Onsager's bound for 90 ions in an anisotropic harmonic trap

90 classical point ions move in three dimensions: 50 of kind A (charge q = 1) and 40 of kind B (charge q = 13). A pair at distance r has the energy qq′/r, and the trap gives each particle q(x² + 2y² + 9z²)/2. Enclose the lowest energy E₀.

Bounds are rounded outwards (lower ones down, upper ones up), and the balanced spring constants down. Gaps come from the printed bounds.

Onsager's idea is to smear each charge over a ball of radius a. By Newton's theorem that can only lower the repulsions, and it adds the self-energy 3q²/(5a). The result is a charged fluid, whose energy is convex in its density, so it can't lie below the fluid's equilibrium.

The fluid. A uniform ellipsoid with charge Q = 570 cancels the trap if its semi-axes have the product 3Q/12 = 285/2 and its depolarizing factors are 1/12, 1/6 and 3/4. The semi-axes X, Y, Z = 11.57784, 7.05936, 1.74351 balance spring constants of 0.99999, 1.99999, 8.99994, just below the true ones, which keeps the bound valid. Its energy is 0.9Q² R_F(X², Y², Z²) = 292410 × 0.15267424 ≈ 44643.47, with Carlson's elliptic integral.

Smearing also raises a particle's trap energy by (6/5)qa². The two costs are least at a³ = (1/4)q, when the ball has the fluid's density, and then total 0.9q²/a. The table uses the unrounded a.
kind | a | cost each | cost in all
A | 0.63 | 1.42866 | 71.43
B | 1.4812 | 102.68368 | 4107.35
Subtracting 4178.78 gives E₀ ≥ 40464.6.

The best of 300 numerical descents gives 40464.6 ≤ E₀ ≤ 40540.9. Smearing adds 232.2 to each of its second moments Σqx², which the table compares with the fluid's.
axis | fluid's edge | farthest particle | fluid's moment | crystal's | smeared crystal's
x | 11.58 | 11.01 | 15281 | 15005 | 15237
y | 7.06 | 6.47 | 5681 | 5410 | 5642
z | 1.74 | 1.26 | 346.5 | 133.6 | 365.8

Overlapping balls account for 9.0% of the gap (uncertified, from unrounded values): 19 AA pairs within 1.26, the closest at 1.05 (under 0.1%); 107 AB pairs within 2.11, the closest at 1.71 (0.4%) and 95 BB pairs within 2.96, the closest at 2.36 (8.6%). The rest is the smeared crystal's energy above the fluid's. Relative to the correlation energy, 4103, by which the crystal undercuts the 44643.47 of the fluid, the gap is 1.9%. Other shapes, each at its best size, do no better:
smearing | lower bound | gap
hollow spheres | 40256 | 6.9%
Gaussian clouds | 40322 | 5.3%
balls of one radius, 1.44 | 40387 | 3.8%

By the virial theorem the trap holds a third of E₀, so in any ground state its energy is between 13488.2 and 13513.7.